Quantum energy of a crystal with the Heusler structure at T = 1/2

An infinite crystal has lattice vectors (0, 2, 2), (2, 0, 2) and (2, 2, 0), with A of mass 3 at (0, 0, 0), B of mass 1 at (1, 1, 1), (3, 3, 3) and C of mass 6 at (2, 2, 2). Each pair along a unit vector n has energy ½κ(n·(u − u′))² in its displacements, with κ = 4 at distance √3 and κ = 1 at distance 2. With ħ and Boltzmann's constant 1, bound W, the excess of the quantum over the classical mean energy per mode.

Bounds are rounded outwards (lower ones down, upper ones up), and the gaps between them come from the printed numbers.

W is the mean of g = T(y coth y − 1), y = √x, over the eigenvalues x = ω² of D, the matrix of force constants with each row divided by the mass of its site. As a sum of 2Tx/(x + ν²) over Matsubara frequencies ν, g(x) has derivatives of alternating sign. Since (a − b)² ≤ 2a² + 2b² for each spring, x is at most twice the highest ω² of one atom with the rest clamped, so x ≤ 76/3.

Site A has eight springs of 4 to mass 1 and six springs of 1 to mass 6, so its own block of D has eigenvalues 38/9, 38/9, 38/9 and it adds to tr D² 3×(38/9)² + 8×16/3 + 6×1/18 = 2605/27.
Each of the two sites B has four springs of 4 to mass 6, four springs of 4 to mass 3 and six springs of 1 to mass 1, so its own block of D has eigenvalues 38/3, 38/3, 38/3 and it adds to tr D² 3×(38/3)² + 4×8/3 + 4×16/3 + 6×1 = 1558/3.
Site C has eight springs of 4 to mass 1 and six springs of 1 to mass 3, so its own block of D has eigenvalues 19/9, 19/9, 19/9 and it adds to tr D² 3×(19/9)² + 8×8/3 + 6×1/18 = 946/27.

For k = 0, 1, …, the moments mₖ = ⟨xᵏ⟩ begin 1, 95/12, 31595/324, 217295/162, 125111135/6561, then about 275700. The means of (76/3 − x)xᵏ begin 209/12, 33385/324, 548725/486, 97833535/6561, then about 207380. These means, and the rules and series below, use the unrounded moments.

A Gauss, Radau or Lobatto rule replaces the spectrum by a few weighted nodes with the same moments up to order K, fixing none, one or both ends of x's range as nodes. The others are the roots of a polynomial that is orthogonal under the weight which vanishes at those ends. The rule integrates a Hermite interpolant of g, whose remainder has one sign, so rules with a node at 0 give lower bounds and the others upper bounds.
K = 1: Lobatto gives (11/16) g(0) + (5/16) g(76/3), so W ≥ 0.630.
   Gauss gives g(95/12), so W ≤ 0.917.
K = 2: Radau gives 0.3573 g(0) + 0.6427 g(6319/513), so W ≥ 0.808.
   Radau gives 0.89697 g(3035/513) + 0.10303 g(76/3) ≈ 0.6593 + 0.2078, so W ≤ 0.868.
K = 3: Lobatto gives 0.3163 g(0) + 0.654126 g(10.9575) + 0.02957 g(76/3) ≈ 0 + 0.758 + 0.060, so W ≥ 0.818.
   Gauss, from the roots of 731511x² − 11953197x + 23295865, gives 0.5215 g(2.262) + 0.4785 g(14.08) ≈ 0.1722 + 0.6595, so W ≤ 0.832.
K = 4: Radau, from the roots of x² − 18.1709x + 54.3942, gives 0.1481 g(0) + 0.40928 g(3.7797) + 0.44261 g(14.391) ≈ 0 + 0.2098 + 0.6191, so W ≥ 0.8289.
   Radau, from the roots of x² − 15.847x + 28.924, gives 0.5042 g(2.105) + 0.49211 g(13.742) + 0.003670 g(76/3) ≈ 0.1562 + 0.6672 + 0.0074, so W ≤ 0.8308.

Gaps are relative to the last row's midpoint, W ≈ 0.830, and K = 9 is skipped.
K | W ≥ | W ≤ | gap/W
5 | 0.82952 | 0.83009 | 0.069%
6 | 0.82991 | 0.83003 | 0.014%
7 | 0.829925 | 0.829948 | 0.0028%
8 | 0.8299402 | 0.8299448 | 0.00055%
10 | 0.82994286 | 0.82994307 | 2.5×10⁻⁵%
These rules and 12 exact moments took 2 s. The Wigner–Kirkwood series begins with about 1.31944 − 1.08350 + 1.41939 − 2.01787 ≈ −0.3625, with growing terms from the second on. At K = 8, knowing only x ≤ 152/3 gives W ≤ 0.8299459, and having no ceiling W ≤ 0.8299473, which multiply the gap by 1.2 and 1.5.

The derivatives of √x alternate too, so the K = 10 rules put the zero-point energy per mode at 1.2782 ≤ ⟨ω⟩/2 ≤ 1.2807.